A two-dimensional acceptor with heavy–light hole mixing

In effective atomic units H = ½p² + 0.2[(p_x² − p_y²)σ_x + 2p_xp_yσ_y] − ½σ_z − 1/r, with Pauli matrices σ for the two hole subbands. Enclose E, the lowest level with F_z = L_z + σ_z = 1, in the 2D continuum.

Bounds are rounded outwards (lower ones down, upper ones up), and each ε up to which W ≥ 0 is proved is rounded down. Gaps and percentages come from the printed numbers.

The bands' inverse masses are 0.6 and 1.4. At p = 0 the states σ_z = 1, −1 have energies −0.5 and 0.5, so the lowest edge is E₀ = −0.5. The kinetic energy is ½p·Gp for a 4×4 matrix G, whose symmetric choice has eigenvalues 0.2, 1 (×2) and 1.8. The momenta commute, so 0.4iε_abσ_z can be added to G_ab for free, which makes them 0.6 (×3) and 2.2.

The kinetic energy is at least 0.3p², and the sector's lowest Coulomb level has n = 1/2, so E ≥ −1/(2·0.6·0.5²) − 0.5 ≥ −3.834. From above, the trial function e^(−λr) with n, m, spin = 1/2, 0, ↑ has ⟨H⟩ = 0.5λ² − 2λ − 0.5, and λ = 2 gives E ≤ −2.5.

To prove E ≥ ε, show that H − ε has no negative eigenvalue. For a share t of the kinetic energy, write H − ε = [t(p² + λ²)/2 − 1/r] + W. The bracket is diagonal in the Sturmians, which are Coulomb functions with the common exponent λ and ⟨1/r⟩ = 1. Its entries are tλn − 1, with n = radial nodes + |m| + ½, so only the first few are negative. W is a sum of squares ‖Xψ‖². Projecting each Xψ on a few Sturmians can only lower it, and leaves a finite matrix (Bazley–Fox).

Take t = 0.59, λ = 2.85 and ε = −2.897, so that W = ½p·(G − 0.59)p + diag(0.0008625, 1.0008625). Drop the last term, which is positive. Let c₁ to c₁₀ be ψ's coefficients on (n, m, spin) = (1/2, 0, ↑), (3/2, 0, ↑), (5/2, 0, ↑), (5/2, 2, ↓), (7/2, 0, ↑), (7/2, 2, ↓), (9/2, 0, ↑), (9/2, 2, ↓), (11/2, 0, ↑), (11/2, 2, ↓). The bracket is nonnegative on all others, and on these it gives
  −0.15925c₁² + 1.52225c₂² + 3.20375c₃² + 3.20375c₄² + 4.88525c₅² + 4.88525c₆² + 6.56675c₇² + 6.56675c₈² + 8.24825c₉² + 8.24825c₁₀².
Projected on n ≤ 9/2, the term in p·(G − t)p adds
  0.2727(c₁ + (6/7)c₂ − (5/14)c₃ − 2.134c₄ − (1/2)c₅ − (10√30/41)c₆ − (9/14)c₇ − 0.9917c₈ − (5/14)c₉ − 0.5049c₁₀)²
  + 0.5008(c₂ + (3/4)c₃ + (5√6/41)c₄ − (7/12)c₅ − 1.559c₆ − (3/4)c₇ − (15√10/41)c₈ − (5/12)c₉ − 0.5891c₁₀)²
  + 0.6573(c₃ + (20√6/123)c₄ + (5/9)c₅ + 0.2969c₆ − c₇ − (20√10/41)c₈ − (5/9)c₉ − 0.7854c₁₀)²
  + 0.06974(c₄ + 0.4227c₆ − 0.06359c₈ − 0.03238c₁₀)²
  + 0.6492(c₅ + (4√30/41)c₆ − c₉ − (4√210/41)c₁₀)²
  + 0.07984(c₆ + 0.4604c₈ − 0.07659c₁₀)²
  + 0.07857(c₈ + (√21/7)c₁₀)²
  + 0.04205(c₁₀)².
The sum has the diagonal 0.113, 2.22, 4.18, 4.66, 5.98, 6.92, 7.62, 9.17, 9.22, 10.3. Eliminating c₁₀ down to c₁ gives the pivots 10.3, 9.04, 8.94, 7.28, 6.78, 5.68, 4.59, 3.82, 1.94, 0.010. With no negative pivots, E ≥ −2.897.

Now every square is projected on n ≤ N + 1. The upper bound is Rayleigh–Ritz's on n ≤ N, with its own λ, and both are checked in interval arithmetic.
N | functions | λ | t | lower | upper | gap/binding | seconds, given λ
1/2 | 1 | 2.9 | 0.59 | −3.00 | −2.50 | 0.22 | 0.03
3/2 | 2 | 2.8 | 0.59 | −2.90 | −2.50 | 0.18 | 0.03
5/2 | 4 | 2.8 | 0.59 | −2.838 | −2.729 | 0.048 | 0.03
9/2 | 8 | 2.8 | 0.58 | −2.803 | −2.7563 | 0.021 | 0.03
13/2 | 12 | 2.8 | 0.58 | −2.787 | −2.7628 | 0.011 | 0.03
19/2 | 18 | 2.8 | 0.58 | −2.778 | −2.7648 | 0.0058 | 0.03
27/2 | 26 | 2.8 | 0.57 | −2.7727 | −2.76568 | 0.0031 | 0.03
39/2 | 38 | 2.8 | 0.57 | −2.7695 | −2.76595 | 0.0016 | 0.04
55/2 | 54 | 2.8 | 0.57 | −2.7679 | −2.76602 | 8.3e-4 | 0.05
79/2 | 78 | 2.8 | 0.57 | −2.76699 | −2.76604 | 4.2e-4 | 0.06
111/2 | 110 | 2.8 | 0.57 | −2.76654 | −2.76605 | 2.2e-4 | 0.08
159/2 | 158 | 2.8 | 0.57 | −2.76630 | −2.76605 | 1.1e-4 | 0.2
The binding energy obeys 2.26605 ≤ E₀ − E ≤ 2.26630, and relative gaps use its lower end. The earlier lower bounds fall short of the best upper one by 47% (heaviest mass) and 5.8% (the worked projection).

At N = 159/2 and λ = 2.8, a small t leaves more Sturmians with tλn < 1, and a large t makes W ≥ 0 fail sooner:
t | 1/(tλ) | W ≥ 0 is proved up to ε = | lower
0.06 | 5.95 | −0.736 | −2.7736
0.1 | 3.57 | −0.892 | −2.7702
0.3 | 1.19 | −1.676 | −2.76702
0.57 | 0.627 | −2.735 | −2.76630
0.58 | 0.616 | −2.7736 | −2.77361

The best Ritz function's moments (uncertified), with the first trial's in brackets, are ⟨1/r⟩ ≈ 4.59 (4.00), ⟨r⟩ ≈ 0.446 (0.500), ⟨p²⟩ ≈ 5.86 (4.00) and ⟨σ_z⟩ ≈ 0.938 (1.00). The weights of abs(m) = 0 and 2 are 0.9688 and 0.0312.

Other levels, bounded the same way:
sector | level | lower | upper | level − E ≥ | ≤
F_z = 0 | 1 | −0.7432 | −0.7431 | 2.0228 | 2.0232
F_z = 2 | 1 | −0.7358 | −0.7357 | 2.0302 | 2.0306
F_z = −1 | 1 | −1.8598 | −1.8593 | 0.9062 | 0.9070

Varying the coefficient of −σ_z:
coefficient of −σ_z | E₀ | binding at least | at most
0 | 0 | 2.3031 | 2.3035
0.25 | −0.25 | 2.2829 | 2.2833
0.5 | −0.5 | 2.2660 | 2.2663
1 | −1 | 2.2390 | 2.2394
2 | −2 | 2.2015 | 2.2018